Rydberg blockade on a 26-site patch of the honeycomb lattice, at detuning Δ = −1

26 atoms sit on a triangular grid of spacing 1 (dots are empty):
 .   .   1   .   .   .
   2   3   .   4   .
 5   .   6   7   .   .
   8   9   .  10  11
12   .  13  14   .  15
  16  17   .  18  19
20   .  21  22   .   .
  23  24   .  25   .
 .   .  26   .   .   .
A radius of 2.3 blockades 107 pairs. No such pair may be doubly excited. In units of half the Rabi frequency, H = −Σ σˣᵢ − Δk on the allowed configurations, where k counts excited atoms and Δ = −1. Bound the lowest energy E₀.

Bounds, including those on Hψ/ψ, ⟨k⟩ and the cliques' levels, are rounded outwards (lower ones down, upper ones up). Widths come from the printed bounds.

Keeping the blockade only inside the cliques {1,3,4,6,7}, {2,5}, {8,9,12,13,16,17}, {10,11,14,15,18,19}, {20,23}, {21,22,24,25,26} enlarges the space, which can only lower the energy. Each clique is then a superatom whose drive grows as √size, with lowest level −(−1 + √(1 + 4×6))/2 = −2, −(−1 + √(1 + 4×5))/2 > −1.792 and −(−1 + √(1 + 4×2))/2 = −1, so E₀ ≥ −2×2 − 2×1.792 − 2×1 = −9.584.

Off-diagonal elements are ≤ 0, so E₀ ≥ min Hψ/ψ for any ψ > 0 (Barta). The N(k) configurations with k excitations leave at most F(k) atoms free to be excited. Take ψ = 0.38ᵏ. Then Hψ/ψ (last column) is lowest for an excited set that leaves the most free:
k | N | such a set | its free atoms | F | −k/0.38 + k − 0.38F ≥
0 | 1 | {} | {1…26} | 26 | −9.88
1 | 26 | {1} | {5,8…26} | 20 | −9.24
2 | 218 | {1,5} | {10,11,13…26} | 16 | −9.35
3 | 713 | {2,4,15} | {12,13,16,17,20…26} | 11 | −9.08
4 | 862 | {1,5,20,26} | {10,11,13,14,15,18,19} | 7 | −9.19
5 | 303 | {1,5,13,20,26} | {11,15,19} | 3 | −9.3
6 | 20 | {1,5,11,13,20,25} | {} | 0 | −9.79
So this ψ gives E₀ ≥ −9.88. From above, ψ = 0.3ᵏ weights the rows by N×0.09ᵏ, mostly k = 0 (17.6%), k = 1 (41.2%), k = 2 (31.1%) and k = 3 (9.1%). The unrounded weights give ⟨k⟩ ≥ 1.3487, so E₀ ≤ −(−1 + 2/0.3)⟨k⟩ ≤ −7.64.

Now let ψ be any function of k. Barta gives E₀ ≥ −9.28 if every ratio r(k) = ψ(k+1)/ψ(k) has F(k)r(k) ≤ 9.28 + k − k/r(k−1). Rounding each down:
  r(0) = 9.28/26 → 0.3569
  r(1) = (9.28 + 1 − 1/0.3569)/20 → 0.3739
  r(2) = (9.28 + 2 − 2/0.3739)/16 → 0.3706
  r(3) = (9.28 + 3 − 3/0.3706)/11 → 0.3804
  r(4) = (9.28 + 4 − 4/0.3804)/7 → 0.3949
  r(5) = (9.28 + 5 − 5/0.3949)/3 → 0.5395
and finally 9.28 + 6 − 6/0.5395 ≈ 4.2 ≥ 0. This is a tridiagonal eigenproblem with squared off-diagonals (k+1)F(k) = 26, 40, 48, 44, 35, 18. Rayleigh's upper bound replaces F(k) by its mean (k+1)N(k+1)/N(k), giving 26, 2²×218/26 ≈ 33.5, 3²×713/218 ≈ 29.4, 4²×862/713 ≈ 19.3, 5²×303/862 ≈ 8.79, 6²×20/303 ≈ 2.38.

Or each excited atom brings its own factor:
atoms | neighbours | factor | true occupation ≈
1, 26 | 1: {2,3,4,6,7} | 0.42 | 0.09
15 | 15: {10,11,14,18,19} | 0.34 | 0.10
2, 23 | 2: {1,3,5,6,8,9} | 0.42 | 0.08
4, 25 | 4: {1,3,6,7,10,11} | 0.42 | 0.08
5, 20 | 5: {2,3,6,8,9,12} | 0.42 | 0.09
11, 19 | 11: {4,7,10,14,15,18,19} | 0.34 | 0.06
12 | 12: {5,8,9,13,16,17,20} | 0.44 | 0.07
3, 24 | 3: {1,2,4…9} | 0.27 | 0.04
7, 22 | 7: {1,3,4,6,9,10,11,13,14} | 0.39 | 0.05
8, 16 | 8: {2,3,5,6,9,12,13,16,17} | 0.28 | 0.05
10, 18 | 10: {4,6,7,9,11,13,14,15,18,19} | 0.32 | 0.04
6, 21 | 6: {1…5,7,8,9,10,13,14} | 0.26 | 0.03
9, 17 | 9: {2,3,5,6,7,8,10,12,13,14,16,17} | 0.26 | 0.03
13 | 13: {6…10,12,14,16,17,18,21,22} | 0.39 | 0.04
14 | 14: {6,7,9,10,11,13,15,17,18,19,21,22} | 0.31 | 0.03
Of the 2143 configurations, none is worse than the first of these three:
  {1,5,10,17,25} excited, none free: 5 − 3/0.42 − 1/0.32 − 1/0.26 ≥ −9.115
  {1,5,10,17,26} excited, none free: 5 − 3/0.42 − 1/0.32 − 1/0.26 ≥ −9.115
  {4,9,15,20,22} excited, none free: 5 − 2/0.42 − 1/0.26 − 1/0.34 − 1/0.39 ≥ −9.114
So E₀ ≥ −9.115, against −9.88 with one factor.

Barta's and Rayleigh's bounds, each optimized separately, with parameters counted after symmetry and widths relative to the 7.7801 that driving provably gains:
  ψ(k), from the two tridiagonal eigenvalues (6 parameters): [−9.2704, −7.6658], 21%
  a factor per excited atom (15 parameters): [−9.0576, −7.7616], 17%
  × a function of k (20 parameters, 0.1 s): [−8.3022, −7.7677], 6.9%
  × a factor per free atom (34 parameters, 0.2 s): [−7.8570, −7.7797], 0.99%
  × pair factors at distance 2 in the blockade graph (92 parameters, 1 s): [−7.8167, −7.7798], 0.47%
  eigenvector (all 2143 configurations): [−7.7802, −7.7801]

Elsewhere ψ(k) gives [−5.13, −4.67] at Δ = −4, [−11.72, −9.32] at Δ = 0, [−18.76, −14.57] at Δ = 2 and [−120.90, −120.11] at Δ = 20. For large Δ the ends approach −6Δ − 18/Δ and −6Δ − 2.38/Δ.